Raising a lower bound with batches of operators: 8 electrons in 6 orbitals of performic acid with its O4–H6 bond stretched to 1.65 Å

Performic acid (CH₂O₃, SMILES O=COO, with its heavy atoms numbered from the left), with its O4–H6 bond stretched from 0.99 to 1.65 Å. Bond lengths in Å: O3–O4 1.40. We keep 8 electrons in 6 localized RHF/6-31G* orbitals, and freeze the other 24. Filled in the mean field: 1 = s(O4), 2 = σ(O3–O4), 3 = σ(O4–H6), 4 = p(O4). Empty: 5 = σ*(O4–H6), 6 = σ*(O3–O4).

Let a_p and b_p remove an up and a down electron from orbital p, and E_pq = a_p†a_q + b_p†b_q. Then H = Σ h_pq E_pq + ½ Σ (pq|rs) (E_pq E_rs − δ_qr E_ps) is defined by these rounded integrals, with h_pq = h_qp and (pq|rs) = (qp|rs) = (rs|pq). Any others are set to zero. That can drop small repulsion integrals, apart from their mean field, which we add to h. With that and the rounding, this H is only a model of the active space. Energies are in millihartree.
h11 = −5402, h22 = −4710, h33 = −4490, h44 = −4927, h55 = −3014, h66 = −4212, h12 = −344, h13 = −240, h15 = −40, h16 = 80, h23 = −141, h25 = 63, h26 = 841, h35 = −1061, h36 = 24, h56 = −15
(11|11) = 860, (11|22) = 523, (11|33) = 605, (11|44) = 752, (11|55) = 406, (11|66) = 615, (22|22) = 775, (22|33) = 477, (22|44) = 550, (22|55) = 338, (22|66) = 711, (33|33) = 654, (33|44) = 610, (33|55) = 499, (33|66) = 526, (44|44) = 790, (44|55) = 409, (44|66) = 615, (55|55) = 570, (55|66) = 364, (66|66) = 728
(12|12) = 37, (13|13) = 77, (14|14) = 138, (15|15) = 35, (16|16) = 78, (23|23) = 21, (24|24) = 26, (26|26) = 218, (34|34) = 38, (35|35) = 155, (36|36) = 26, (46|46) = 31
(11|13) = −33, (11|15) = −28, (11|16) = 40, (11|25) = −23, (11|26) = −183, (11|35) = 197, (11|36) = 19, (11|56) = 28, (22|12) = 48, (22|16) = −84, (22|23) = 27, (22|25) = −18, (22|26) = 43, (22|35) = 124, (22|36) = −22, (33|13) = 61, (33|15) = 34, (33|23) = 18, (33|26) = −135, (33|35) = 120, (44|12) = 30, (44|13) = 19, (44|26) = −172, (44|35) = 185, (55|13) = 33, (55|15) = 30, (55|25) = 17, (55|26) = −70, (55|35) = −50, (66|12) = 33, (66|16) = −55, (66|23) = 19, (66|25) = −18, (66|26) = −26, (66|35) = 153
(12|16) = −48, (12|26) = −25, (13|15) = 51, (13|16) = 19, (14|24) = 27, (14|34) = 28, (14|46) = −23, (15|16) = 16, (23|36) = −21, (24|46) = −26, (26|35) = −64, (34|45) = 20, (36|56) = 16

E₀ is the lowest energy of this finite-basis H for 8 electrons with total spin 0. ⟨H⟩ is linear in the moments γ_pq = ⟨E_pq⟩ and Γ(pq|rs) = ⟨E_pq E_rs⟩ − δ_qr γ_ps, the spin-free one- and two-electron reduced density matrices (RDMs). As H is real, we can take the state to be real, with γ_pq = γ_qp and Γ(pq|rs) = Γ(rs|pq) = Γ(qp|sr). Minimizing ⟨H⟩ over all values of the moments that meet a chosen set of necessary conditions is a semidefinite program, and gives a lower bound (the variational 2-RDM method, or bootstrap).

Our operators are the excitations E_pq, the triplet excitations M_pq = √6 b_p†a_q, the singlet pairs S_pq = b_q a_p + b_p a_q, the triplet pairs T_pq = √6 a_q a_p, the hole pairs S† and T†, and c_p = √2 a_p and c†. The square roots only clear fractions. Averaging a state over all directions of its spin leaves γ and Γ unchanged, so we always do so, for trial states too. Then γ and Γ determine the averages of our operators' products.

The N-representability conditions that we impose are:
- Sum rules, two for the number of electrons and one for the total spin: Σ γ_pp = 8, Σ_r Γ(pq|rr) = 7γ_pq and Σ_r Γ(pr|rq) = −2γ_pq.
- Box bounds: 0 ≤ γ_pp ≤ 2, 0 ≤ Γ(pp|qq) ≤ 4, and any other γ is within ±1 and Γ within ±2.
- ⟨A†A⟩ ≥ 0 for each single operator A above.
- The square O†O has ⟨O†O⟩ ≥ 0 for every real combination O of the operators in a chosen basis, so that their moment matrix ⟨A†B⟩ is positive semidefinite. It has a block for each type of operator, and the constant 1 counts as type E. Complete blocks give the P (S, T), Q (S†, T†) and G (E, M) conditions.

This H is small enough to diagonalize, so we do that first. To make a trial state, we take the main kets of the exact lowest state, and optimize and round their amplitudes. This trial state, which we don't normalize, gives an upper bound. In its kets, pq creates the singlet pair a_p†b_q† + a_q†b_p†, and pp creates a_p†b_p†.
ψ = 500|11 22 33 44⟩ − 100|11 22 44 55⟩ − 65|11 33 44 66⟩ − 41|11 22 35 44⟩ − 18|22 33 44 66⟩ + 17|11 26 35 44⟩ + 15|11 44 55 66⟩ − 15|13 22 44 55⟩ + 13|15 22 33 44⟩ − 12|11 22 33 66⟩ − 12|12 33 44 66⟩ − 9|11 26 33 44⟩ − 8|22 33 44 55⟩ − 7|11 22 44 66⟩ − 6|11 23 44 55⟩ + 6|11 26 44 55⟩ + 6|11 35 44 66⟩ + 4|11 25 33 44⟩ − 4|22 33 44 56⟩ + 3|12 44 55 66⟩ − 3|13 22 44 66⟩ + 3|22 44 55 66⟩ + 2|13 44 55 66⟩ − 2|15 26 33 44⟩ − 2|15 33 44 66⟩ − 2|16 22 35 44⟩
Its energy is U ≈ −22657.954, and its correlation energy, counted from its first ket, is 73. The orbitals hold 1.99, 1.96, 1.90, 2.00, 0.10 and 0.05 electrons. By the gap we mean U minus the lower bound, and by a gain or loss a rise or fall of the lower bound. We also solve with complete blocks beforehand, and use that bound and E₀ to judge our progress and decide when to stop.

We start from the 110 operators that come nearest to annihilating ψ, and add 4 by a quick search that, after each solve, takes the candidate with the highest estimated gain per operator. That gives this basis:
Block E: all but the constant, E11, E22, E33, E44, E51, E52, E54, E61, E62, E63 and E64
Block M: all but M52, M53, M54, M61, M62, M63 and M64
Block S: S15, S16, S25, S26, S35, S36, S45, S46, S55, S56, S66
Block S†: all but S56†
Block T: all but T12, T13, T14, T23, T24 and T34
Block T†: all but T56†
Block c: c5, c6
Block c†: all but c5† and c6†
The bound is then −22709.5.

For a large molecule, one solve for each operator is too slow, so here we add batches of up to 7. A candidate is an operator or small group that would give its block a negative eigenvalue at the minimizer, and its square is that of the lowest eigenvector. In each round we shortlist up to 80 candidates, by cheap estimates that use ψ. Choices are made before rounding, and ties or very near ties are broken arbitrarily. Gains, losses and computed bounds follow from the rounded gaps, so a very small gain or loss shows as zero. Moments, matrix entries, weights and other diagnostics are each rounded from unrounded values, so they can disagree in the last digits, or show as zero when small. Numbers are computed in floating point unless they are called proved. Proved bounds are rounded outwards, and the windows between them come from the printed numbers, as do percentages. By the minimizer we mean the optimal moments, taken near their analytic centre if they aren't unique.

If a square averages to −v at the minimizer, forcing it up to zero should raise the bound by about kv²/2, where k is its stiffness. A new operator often gains more than that, since it allows other squares too. One extra solve gives the stiffness of every square: 1/k = gᵀ(∇²Φ)⁻¹g, where g is the gradient of that average with respect to the independent moments, and Φ = −μ Σ log det is the interior-point solver's barrier, summed over the blocks and scalar inequalities, at the central path's point with μ = gap/200.

Candidates can overlap, if they push the minimizer the same way. With C_ij = g_iᵀ(∇²Φ)⁻¹g_j, the overlap of two is C_ij/√(C_ii C_jj), and a batch's joint estimate is the maximum of w·v − wᵀCw/2 over weights w ≥ 0. We fill batches in several ways: by violation per operator, by estimate per operator, by whatever adds most to the joint estimate per operator, and by estimate within each of the two most promising blocks, if that gives a full batch that is new. To offset the factors √6, we divide the violations in blocks M, T and T† by 3 before comparing them. We then solve again for each batch and keep the best. The gains of single candidates and pairs are shown only for comparison, and the pairs are mostly those with the lowest and highest overlaps.

The dual solution is a certificate: it writes ⟨H⟩ as the bound plus nonnegative terms, such as weighted squares. A term's slack is its value in ψ, so the slacks add up to the gap and show where the bound, or ψ, falls short. In a tight certificate, an operator's square can therefore have a large weight only if the operator nearly annihilates ψ. A certificate's split into squares isn't unique, so squares that we quote in different places can come from different splits.

Round 1. The gap is 51.5.
The candidates in any of the batches:
add | lowest eigenvector of the enlarged matrix | eigenvalue −v | eigenvector's square in ψ | k | kv²/2 | gain
1 | 0.8 E26 + 0.4 E25 + 0.3 E35 + 0.1 + … | −0.0054 | 0.050 | 2900 | <0.1 | 0.3
E11 | 0.8 E26 + 0.4 E25 + 0.3 E35 + 0.05 E11 + … | −0.0053 | 0.049 | 2900 | <0.1 | 0.3
E22 | 0.8 E26 + 0.3 E35 + 0.2 E25 + 0.06 E22 + … | −0.010 | 0.055 | 2600 | 0.1 | 0.6
E51 | 0.9 E36 − 0.3 E16 − 0.2 E51 + 0.1 E56 + … | −0.082 | 0.086 | 30 | 0.1 | 0.8
E61 | 0.5 E16 + 0.4 E15 − 0.4 E26 + 0.1 E61 + … | −0.021 | 0.050 | 130 | <0.1 | 2.3
E62 | 0.7 E26 − 0.6 E35 + 0.3 E62 − 0.2 E53 + … | −0.16 | 0.069 | 40 | 0.5 | 29.6
E63 | 0.9 E15 − 0.2 E63 + 0.2 E23 + 0.1 E25 + … | −0.081 | 0.080 | 24 | 0.1 | 0.5
M53 | 0.8 M16 − 0.6 M35 + 0.2 M53 + 0.1 M15 + … | −0.22 | 0.071 | 7.7 | 0.2 | 1.0
S11 | 0.8 S26 + 0.4 S66 + 0.3 S55 + 0.04 S11 + … | −0.0038 | 0.039 | 22000 | 0.2 | 0.3
S12 | 0.8 S26 + 0.4 S66 − 0.3 S16 − 0.07 S12 + … | −0.0064 | 0.036 | 8000 | 0.2 | 0.4
S13 | 0.7 S55 − 0.7 S35 + 0.1 S15 − 0.06 S13 + … | −0.0036 | 0.032 | 12000 | 0.1 | 0.3
S22 | 0.8 S66 + 0.5 S26 + 0.2 S22 − 0.1 S16 + … | −0.14 | 0.046 | 560 | 5.5 | 8.6
S23 | 0.7 S35 − 0.7 S55 − 0.2 S26 + 0.05 S23 + … | −0.0016 | 0.028 | 880 | <0.1 | 0.1
S33 | S55 + 0.2 S33 + 0.1 S66 − 0.1 S35 + … | −0.11 | 0.010 | 420 | 2.5 | 7.2
S44 | 0.6 S35 + 0.6 S26 − 0.5 S55 + 0.02 S44 + … | −0.0015 | 0.024 | 19000 | <0.1 | 0.1
S56† | 0.6 S23† + 0.5 S13† − 0.4 S11† − 0.3 S56† + … | −0.18 | 0.13 | 1.0 | <0.1 | 2.1
T56† | 0.8 T13† − 0.4 T23† − 0.3 T25† − 0.1 T56† + … | −0.064 | 0.062 | 10 | <0.1 | 0.6
Some pairs of them:
one | other | overlap | gain from both
1 | E11 | 1.00 | 0.5
E63 | M53 | 0.99 | 1.1
S22 | S33 | 0.07 | 12.5
S56† | T56† | −0.94 | 3.9
The batches:
filled by | candidates | sum of estimates | joint estimate | gain
most violated | S56†; E62; S22; S33; E51; E63; M53 | 8.9 | 7.8 | 41.0
highest estimates | S22; S33; E62; M53; S12; S11; E22 | 9.2 | 7.8 | 41.7
best joint estimate | S22; S33; S44; M53; T56†; E62; E61 | 8.7 | 10 | 40.6
block S only | S22; S33; S12; S11; S13; S44; S23 | 8.5 | 7.8 | 15.4
block E only | E62; E22; E51; E63; 1; E11; E61 | 0.8 | 5.8 | 39.3
We keep E22, E62, M53, S11, S12, S22 and S33. The sum E22 + E66 counts the electrons in σ(O3–O4) and σ*(O3–O4) together, and that number fluctuates much less than its parts: its variance is 0.010 in ψ, against 0.072 for E22 alone. The new certificate has E22 in the square of E35 − 0.25 E55 + 0.2 E53 + 0.17 E66 + 0.08 E22 + …, with weight 133.

Round 2. The gap is 9.76.
Terms with most slack, taking at most one from each block: the square of E26 − 0.45 E35 + 0.18 E55 − 0.17 E53 + … with weight 302 has 1.6; the square of M16 − 0.48 M11 + 0.4 M22 + 0.28 M15 + … with weight 75 has 1.5; the square of S11† + 0.64 S44† + 0.38 S22† + 0.25 S33† + … with weight 110 has 1.0.
The off-diagonal moments that lower the minimizer's energy most, relative to ψ, are Γ(26|35) = 0.17 (0.12 in ψ; coefficient −128 in ⟨H⟩, counting every term with this moment), Γ(26|33) = −0.052 (−0.067 in ψ; coefficient −270 in ⟨H⟩), γ12 = 0.012 (0.007 in ψ; coefficient −688 in ⟨H⟩) and Γ(26|44) = −0.073 (−0.083 in ψ; coefficient −344 in ⟨H⟩).
The candidates in any of the batches:
add | eigenvector | −v | in ψ | k | kv²/2 | gain
1 | 0.6 E26 − 0.4 E35 + 0.3 E22 − 0.6 + … | −0.0041 | 0.0032 | 57000 | 0.48 | 1.39
E11 | 0.6 E26 − 0.5 E35 − 0.3 E11 + 0.3 E22 + … | −0.0056 | 0.0050 | 18000 | 0.28 | 0.94
E33 | 0.6 E26 − 0.4 E33 + 0.4 E22 + 0.3 E66 + … | −0.0073 | 0.0045 | 4100 | 0.11 | 0.26
E44 | 0.6 E26 − 0.5 E35 − 0.3 E44 + 0.3 E22 + … | −0.0066 | 0.0055 | 5400 | 0.12 | 0.75
E51 | 0.7 E16 + 0.5 E26 − 0.4 E35 + 0.07 E51 + … | −0.0088 | 0.0082 | 14000 | 0.54 | 0.70
E52 | 0.9 E16 − 0.3 E56 + 0.3 E32 − 0.1 E52 + … | −0.025 | 0.026 | 700 | 0.22 | 0.41
E61 | 0.6 E25 − 0.5 E16 − 0.4 E15 − 0.1 E61 + … | −0.019 | 0.021 | 1100 | 0.20 | 1.03
E64 | 0.8 E46 + 0.6 E42 − 0.2 E24 + 0.05 E64 + … | −0.0028 | 0.0017 | 2700 | 0.01 | 0.08
M61 | 0.7 M16 + 0.7 M15 + 0.09 M36 − 0.08 M61 + … | −0.028 | 0.024 | 2400 | 0.94 | 1.53
M62 | 0.7 M26 − 0.5 M15 − 0.4 M35 − 0.1 M62 + … | −0.082 | 0.035 | 100 | 0.34 | 1.09
M63 | 0.5 M12 − 0.4 M16 − 0.3 M15 + 0.017 M63 + … | −0.00084 | 0.019 | 3900 | <0.01 | 0.01
S13 | 0.8 S55 − 0.4 S35 + 0.3 S66 − 0.04 S13 + … | −0.0027 | 0.0046 | 17000 | 0.06 | 0.20
S23 | 0.8 S56 + 0.4 S55 + 0.3 S66 − 0.09 S23 + … | −0.013 | 0.028 | 640 | 0.05 | 0.14
S44 | 0.9 S66 + 0.3 S26 − 0.2 S55 + 0.05 S44 + … | −0.0093 | 0.010 | 55 | <0.01 | 0.53
S56† | 0.7 S11† − 0.5 S12† − 0.5 S23† + 0.2 S56† + … | −0.048 | 0.036 | 300 | 0.35 | 2.00
Some pairs of them:
one | other | overlap | gain from both
1 | E11 | 0.89 | 1.43
E33 | E44 | −0.38 | 1.50
E52 | E61 | 0.82 | 1.39
M63 | S44 | 0.02 | 0.55
The batches:
filled by | candidates | sum of estimates | joint estimate | gain
most violated | S56†; M62; E52; E61; S23; M61; S44 | 2.10 | 1.1 | 4.25
highest estimates | M61; E51; 1; S56†; M62; E11; E52 | 3.15 | 1.7 | 4.53
best joint estimate | M61; 1; E51; M62; E64; S13; M63 | 2.37 | 1.8 | 4.27
block E only | E51; 1; E11; E52; E61; E44; E33 | 1.95 | 1.2 | 4.35
We keep the constant, E11, E51, E52, M61, M62 and S56†. The new certificate has E11 in the square of E26 − 0.62 E35 + 0.24 E55 − 0.17 E11 + 0.17 E62 + …, with weight 144, and its cross terms with E11 supply −59 of the coefficient −366 of Γ(11|26) in ⟨H⟩.

Round 3. The gap is 5.23.
Terms with most slack: the square of E26 + 0.32 E22 − 0.31 E35 − 0.54 + … with weight 381 has 1.4; the square of S44† + 0.65 S11† + 0.38 S33† + 0.29 S22† + … with weight 67 has 0.7.
The candidates in any of the batches:
add | eigenvector | −v | in ψ | k | kv²/2 | gain
E33 | 0.5 E55 − 0.4 E35 + 0.4 E33 − 0.3 E66 + … | −0.0032 | 0.0031 | 24000 | 0.12 | 0.33
E44 | 0.6 E35 − 0.6 E26 + 0.3 E44 − 0.4 + … | −0.0015 | 0.0040 | 21000 | 0.02 | 0.33
E61 | 0.6 E16 − 0.6 E26 + 0.5 E35 + 0.05 E61 + … | −0.0047 | 0.0036 | 37000 | 0.41 | 0.72
E64 | 0.9 E46 + 0.4 E42 − 0.2 E41 + 0.05 E64 + … | −0.0039 | 0.0022 | 6500 | 0.05 | 0.13
M64 | 0.8 M46 + 0.6 M42 + 0.2 M24 − 0.05 M64 + … | −0.0063 | 0.0062 | 1800 | 0.04 | 0.05
S13 | 0.7 S55 + 0.6 S66 + 0.2 S26 − 0.06 S13 + … | −0.0040 | 0.0042 | 8400 | 0.07 | 0.22
S23 | 0.8 S66 + 0.4 S55 − 0.3 S35 − 0.022 S23 + … | −0.00074 | 0.0064 | 29000 | 0.01 | 0.04
S44 | S66 − 0.1 S55 + 0.1 S22 + 0.06 S44 + … | −0.012 | 0.0085 | 3800 | 0.27 | 0.57
T56† | 0.6 T15† − 0.5 T12† + 0.4 T16† + 0.015 T56† + … | −0.00090 | 0.0026 | 14000 | 0.01 | 0.02
Some pairs of them:
one | other | overlap | gain from both
E33 | E44 | 0.69 | 0.33
E61 | S23 | −0.19 | 0.77
E64 | S44 | 0.54 | 0.60
M64 | S23 | −0.06 | 0.09
The batches:
filled by | candidates | sum of estimates | joint estimate | gain
most violated | S44; E61; S13; E64; E33; M64; E44 | 0.98 | 0.94 | 1.68
highest estimates | E61; S44; E33; S13; E64; M64; E44 | 0.98 | 0.94 | 1.68
best joint estimate | E61; S44; E33; S13; S23; T56†; E44 | 0.91 | 1.0 | 1.79
We keep E33, E44, E61, S13, S23, S44 and T56†. The sum E33 + E55 counts the electrons in σ(O4–H6) and σ*(O4–H6) together, and that number fluctuates much less than its parts: its variance is 0.0052 in ψ, against 0.16 for E33 alone. The new certificate has E33 in the square of E35 − 0.59 E55 − 0.42 E33 + 0.82 + …, with weight 108.

With 21 operators added, the bound is −22661.39 and the gap is 3.44. We stop here, because little is left to gain in this way.

To judge what completing one block would gain, we can add up kv²/2 over the negative eigenvectors that it would have at the last minimizer:
block | lowest eigenvalue | Σ kv²/2 | gain
E | −0.0011 | 0.01 | 0.06
M | −0.0035 | 0.03 | 0.11
S | 0 | 0 | 0.00
T | 0.0084 | 0 | 0.00
Completing every block, which gives all of P, Q and G, would leave a gap of 3.28. Adding the T1 and T2 conditions as well, ⟨O†O + OO†⟩ ≥ 0 for every cubic O, would leave 0.490.

The sum-of-squares certificate for the conditions that we chose, rounded to rational numbers and verified in exact arithmetic, proves E₀ ≥ −22661.40. These are some of its main squares:
weight | operator | slack
464 | E26 + 0.34 E22 + 0.19 E66 − 0.8 + … | 0.72
169 | E35 − 0.42 E55 − 0.26 E33 + 0.7 + … | 0.49
77 | S66 + 0.13 S22 + 0.08 S35 + 0.06 S36 + … | 0.27
73 | S55 − 0.75 S35 + 0.14 S33 + 0.14 S25 + … | 0.32
61 | S22† − 0.64 S16† + 0.34 S12† + 0.17 S23† + … | 0.06
32 | S33† + 0.42 S15† + 0.3 S35† − 0.28 S26† + … | 0.09
Since E26 puts an electron into the nearly full σ(O3–O4), it nearly annihilates ψ, and its square averages to only 0.045 there.
The sum E33 + E55 counts the electrons in σ(O4–H6) and σ*(O4–H6) together, and that number fluctuates much less than its parts: its variance is 0.0052 in ψ, against 0.17 for E55 alone.
To see why S66 and S22 go together, note that S66|11 33 44 66⟩ = S22|11 22 33 44⟩. These kets have amplitudes −65 and 500 in ψ, so they cancel in S66 + 0.13 S22. Its square averages to 0.013 in ψ, against 0.079 for S66 alone.

With the trial state, we have proved −22661.40 ≤ E₀ ≤ −22657.95, a window of 3.45, or 4.7% of ψ's correlation energy. Our earlier diagonalization gave E₀ ≈ −22658.36, so the lower bound is off by 3.04 and the upper by 0.41.